Effective mass along ∇x from the ground state's density, in a triclinic lattice with space group P1

In the infinite continuum, H = −∇² + (∇²√ρ)/√ρ has ground state √ρ, where

ρ = 1 − 0.2 C₁ + 0.25 C₂ − 0.15 C₃ − 0.25 C₄
C₁ = cos x
C₂ = sin y
C₃ = sin z
C₄ = cos(x − y)

The coordinates are the phases of the reciprocal basis vectors, in which ∇² = ∂x² + 0.5∂x∂y + 0.25∂x∂z + 1.25∂y² + 0.75∂y∂z + 1.5∂z². For small k along ∇x the lowest band is φ|k|². Bound φ = m/m*, which is also a mean-field condensate's superfluid fraction at this density.

Bounds are rounded outwards (lower ones down, upper ones up). Percentages come from the printed numbers.

For periodic u, the state √ρ exp(iκ(x + u)) has energy κ²J, where J = ⟨ρ|∇(x + u)|²⟩ is a mean over the cell. The best u is exact to order κ², so φ = min J. Subdividing the cell proves 0.24 ≤ ρ ≤ 1.76, so φ ≥ 0.24. By Cauchy–Schwarz, any conserved current also gives a lower bound. A uniform one gives φ ≥ 1/⟨1/ρ⟩ ≥ 0.88. At fixed x, ρ averages to 1 − 0.2 cos x, so the best u(x) gives the harmonic mean of that, φ ≤ 0.980.

Any u has a residual r = ∇·ρ∇(x + u), and correcting it would lower J by exactly ⟨r (−∇·ρ∇)⁻¹ r⟩. Replacing ρ there by its extremes puts the minimum between J − R/0.24 and J − R/1.76, where R = ⟨r (−∇²)⁻¹ r⟩. These 20 waves are needed, with −∇²f = tf:

wave | t | mean square
f₁ = sin x | 1 | 1/2
f₂ = cos y | 1.25 | 1/2
f₃ = cos z | 1.5 | 1/2
f₄ = sin(x − y) | 1.75 | 1/2
f₅ = cos x | 1 | 1/2
f₆ = sin y | 1.25 | 1/2
f₇ = cos(x − y) | 1.75 | 1/2
f₈ = sin(y − z) | 2 | 1/2
f₉ = cos(x − z) | 2.25 | 1/2
f₁₀ = cos(x + y) | 2.75 | 1/2
f₁₁ = cos(x + z) | 2.75 | 1/2
f₁₂ = cos(x − y + z) | 2.75 | 1/2
f₁₃ = sin(y + z) | 3.5 | 1/2
f₁₄ = cos(x − y − z) | 3.75 | 1/2
f₁₅ = sin 2x | 4 | 1/2
f₁₆ = sin(2x − y) | 4.25 | 1/2
f₁₇ = cos(x − 2y) | 5 | 1/2
f₁₈ = sin 2y | 5 | 1/2
f₁₉ = sin 2z | 6 | 1/2
f₂₀ = sin(2x − 2y) | 7 | 1/2

∇x·∇C₁ = −f₁, ∇x·∇C₂ = 0.25 f₂, ∇x·∇C₃ = 0.125 f₃ and ∇x·∇C₄ = −0.75 f₄. So u = 0 has r = 0.2 f₁ + 0.0625 f₂ − 0.01875 f₃ + 0.1875 f₄ and R = 0.2²×(1/2)/1 + 0.0625²×(1/2)/1.25 + 0.01875²×(1/2)/1.5 + 0.1875²×(1/2)/1.75 ≈ 0.03172, giving 0.867 ≤ φ ≤ 0.982, which gains nothing from below. Next vary u in f₁, f₂, f₃ and f₄.

−∇·(C₁∇f₁) = f₁₅
−∇·(C₂∇f₁) = (3/8) f₇ − (5/8) f₁₀
−∇·(C₃∇f₁) = (7/16) f₉ − (9/16) f₁₁
−∇·(C₄∇f₁) = (1/8) f₆ + (7/8) f₁₆
−∇·(C₁∇f₂) = (1/2) f₇ + (3/4) f₁₀
−∇·(C₂∇f₂) = (5/4) f₁₈
−∇·(C₃∇f₂) = −(7/16) f₈ + (13/16) f₁₃
−∇·(C₄∇f₂) = (1/8) f₅ + (9/8) f₁₇
−∇·(C₁∇f₃) = (11/16) f₉ + (13/16) f₁₁
−∇·(C₂∇f₃) = (9/16) f₈ + (15/16) f₁₃
−∇·(C₃∇f₃) = (3/2) f₁₉
−∇·(C₄∇f₃) = (5/8) f₁₂ + (7/8) f₁₄
−∇·(C₁∇f₄) = −(1/2) f₆ + (5/4) f₁₆
−∇·(C₂∇f₄) = −(3/8) f₅ + (11/8) f₁₇
−∇·(C₃∇f₄) = −(3/4) f₁₂ + f₁₄
−∇·(C₄∇f₄) = (7/4) f₂₀

With coefficients c₁, c₂, c₃ and c₄, J = 1 − 0.2 c₁ − 0.0625 c₂ + 0.01875 c₃ − 0.1875 c₄ + 0.5 c₁² + 0.625 c₂² + 0.75 c₃² + 0.875 c₄². Near its minimum, u = 0.2 f₁ + 0.05 f₂ − 0.01 f₃ + 0.11 f₄ has J ≈ 0.96829 and
r = −0.00375 f₃ − 0.005 f₄ + 0.011875 f₅ − 0.00475 f₆ − 0.01375 f₇ − 0.001875 f₈ + 0.01175 f₉ + 0.03875 f₁₀ − 0.0185 f₁₁ − 0.0139375 f₁₂ + 0.0084375 f₁₃ + 0.0143125 f₁₄ + 0.04 f₁₅ + 0.07125 f₁₆ − 0.02375 f₁₇ − 0.015625 f₁₈ − 0.00225 f₁₉ + 0.048125 f₂₀.
Then R ≈ 0.001629 (its largest parts being 37% from f₁₆, 17% from f₁₀ and 12% from f₁₅), so 0.9615 ≤ φ ≤ 0.9674. The best u has the symmetry of ∇x·∇ρ, and all such waves up to a cutoff give:

symmetrized waves in u | J ≤ | φ ≥ | φ ≤ | width/(1 − φ) | time
8 with t ≤ 1.75 | 0.9682 | 0.9620 | 0.9674 | 16% | 9 ms
20 with t ≤ 3.25 | 0.9678 | 0.9630 | 0.9671 | 12% | 0.8 ms
50 with t ≤ 6 | 0.96671 | 0.96566 | 0.96657 | 2.7% | 1 ms
112 with t ≤ 10.5 | 0.96645 | 0.96627 | 0.96643 | 0.48% | 2 ms
248 with t ≤ 18 | 0.9663965 | 0.9663855 | 0.9663950 | 0.028% | 8 ms
464 with t ≤ 27.25 | 0.9663934 | 0.9663915 | 0.9663932 | 0.0051% | 26 ms

So 1.0347754 ≤ m*/m ≤ 1.0347774. Second order in ρ − 1 gives 1 − 0.03172, which is provably too high, by about 5.6% of 1 − φ. Along ∇y, φ lies in [0.9493, 0.9494], so that direction is heavier. Along ∇z, φ lies in [0.9845, 0.9846], so that direction is lighter.

Changing the modulation gives:

ρ | second order | certified φ
1 − 0.1 C₁ + 0.125 C₂ − 0.075 C₃ − 0.125 C₄ | 0.9921 | [0.9919, 0.9920]
1 + 0.25 C₂ − 0.15 C₃ − 0.25 C₄ | 0.9883 | [0.9878, 0.9879]
1 − 0.2 C₁ − 0.15 C₃ − 0.25 C₄ | 0.9698 | [0.9686, 0.9687]
1 − 0.2 C₁ + 0.25 C₂ − 0.25 C₄ | 0.9684 | [0.9667, 0.9668]
1 − 0.2 C₁ + 0.25 C₂ − 0.15 C₃ | 0.9783 | [0.9775, 0.9776]